Three different atoms in a one-dimensional trap

Atoms A, B and C of masses 6, 1 and 4 move on a continuous line, each in a harmonic trap with ħ = ω = 1. Pairs repel by gδ(x − x′), with g(AB) = 1, g(AC) = 3 and g(BC) = 1. E is the lowest level of odd parity of the internal motion, without the centre of mass's ½.

Bounds are rounded outwards (lower ones down, upper ones up). Gaps come from the printed numbers.

In mass-scaled coordinates this is a plane oscillator, where a pair of reduced mass μ makes a δ line of strength γ = g√μ: 1√(6/7) = 0.92582 for AB, 3√(12/5) = 4.6476 for AC and 1√(4/5) = 0.89443 for BC. Each ordering fills a wedge of angle φ, with cos²φ = (6/7) × (12/5)/6² = 2/35 (76.17°) for BAC, cos²φ = (6/7) × (4/5)/1² = 24/35 (34.10°) for ABC and cos²φ = (12/5) × (4/5)/4² = 3/25 (69.73°) for ACB. Free levels are 2, 2, 4, 4, 4, 4, 6, 6, …, and hard cores on all three pairs give 1 + 180°/76.17° in BAC, so 2 ≤ E ≤ 3.364.

In the free states with (1, 0) and (0, 1) quanta along and across AB, √π V = 0.92582 × [[1, 0], [0, 0]] + 4.6476 × [[2/35, 0.2321], [0.2321, 33/35]] + 0.89443 × [[24/35, −0.4642], [−0.4642, 11/35]] ≈ [[1.805, 0.664], [0.664, 4.663]], with eigenvalues 1.658 and 4.810, so first order estimates 2 + 1.658/√π = 2.935.

Weinstein weakens each line by letting it act on only n Hermite modes. With G their free resolvent, each negative eigenvalue of 1/γ + G(ε) is a level lifted above ε. Take ε = 2.66 and the mode x exp(−x²/2), which leaves 1.16 for the motion across. On one line G = Γ(−0.33)/2Γ(0.17) = −0.3747. Between lines whose directions differ by θ, √π G = Σⱼ C(2j, j) 4⁻ʲ cos²ʲ⁻¹θ (cos²θ − 2j sin²θ)/(2j + 2 − ε):
AB and AC, θ = 76.17°: √(2/35) × [−1/0.66 − (32/35)/1.34 − (39/490)/3.34 − (1/175)/5.34 − 0.000382/7.34 + …], so the whole series gives G = −0.2997
AB and BC, θ = 34.10°: √(24/35) × [−1/0.66 + (1/35)/1.34 − (36/245)/3.34 − (216/1225)/5.34 − 0.161/7.34 + …], so G = −0.7635
AC and BC, θ = 180° − 69.73°: −√(3/25) × [−1/0.66 − (41/50)/1.34 − (153/1000)/3.34 − 0.0232/5.34 − 0.00327/7.34 + …], so G = 0.4256.
On AB, AC and BC, 1/γ + G = [[1.0801 − 0.3747, −0.2997, −0.7635], [−0.2997, 0.2152 − 0.3747, 0.4256], [−0.7635, 0.4256, 1.1180 − 0.3747]], with eigenvalues −0.329, −0.018 and 1.64. Of two free levels under 2.66, none can stay, so E ≥ 2.66. At 2.71, [[0.775, −0.289, −0.714], [−0.289, −0.089, 0.410], [−0.714, 0.410, 0.813]] lifts one of two, too few.

Rayleigh–Ritz with polynomials in each wedge's polar coordinates gives upper bounds. Gaps are relative to the shift from 2, about 0.673.
n | trial functions | lower | upper | gap | time
1 | 6 | 2.66 | 2.78 | 18% | 0.12 s
2 | 18 | 2.6723 | 2.6741 | 0.27% | 0.13 s
4 | 60 | 2.672774 | 2.672842 | 0.010% | 0.16 s
8 | 126 | 2.6728300 | 2.6728401 | 0.0015% | 0.25 s
16 | 270 | 2.6728383 | 2.6728400 | 0.00025% | 0.57 s
32 | 432 | 2.67283964 | 2.67283994 | 4.5×10⁻⁵% | 1.8 s
So 2.67283964 ≤ E ≤ 2.67283994. Eight modes give 2.282 without AB (whose trial ⟨V⟩ is 0.260), 2.063 without AC (whose trial ⟨V⟩ is 0.006) and 2.327 without BC (whose trial ⟨V⟩ is 0.179).

The same methods enclose the other low levels of this symmetry.
level | free | bounds (lower at n = 8) | all cores hard
second | 2 | [2.927158, 2.927181] | 1 + 180°/69.73° ≈ 3.581 in ACB
third | 4 | [4.269184, 4.269188] | 3 + 180°/76.17° ≈ 5.363 in BAC
fourth | 4 | [4.630973, 4.631004] | 3 + 180°/69.73° ≈ 5.581 in ACB
fifth | 4 | [4.863669, 4.863748] | 1 + 360°/76.17° ≈ 5.726 in BAC
sixth | 4 | [5.040566, 5.040567] | 1 + 360°/69.73° ≈ 6.163 in ACB

Scaling all couplings:
g(AB), g(AC), g(BC) | lower at n = 16 | upper
0.1, 0.3, 0.1 | 2.0906459 | 2.0906460
0.5, 1.5, 0.5 | 2.3979868 | 2.3979873
2, 6, 2 | 2.9673656 | 2.9673696
10, 30, 10 | 3.2760029 | 3.2760121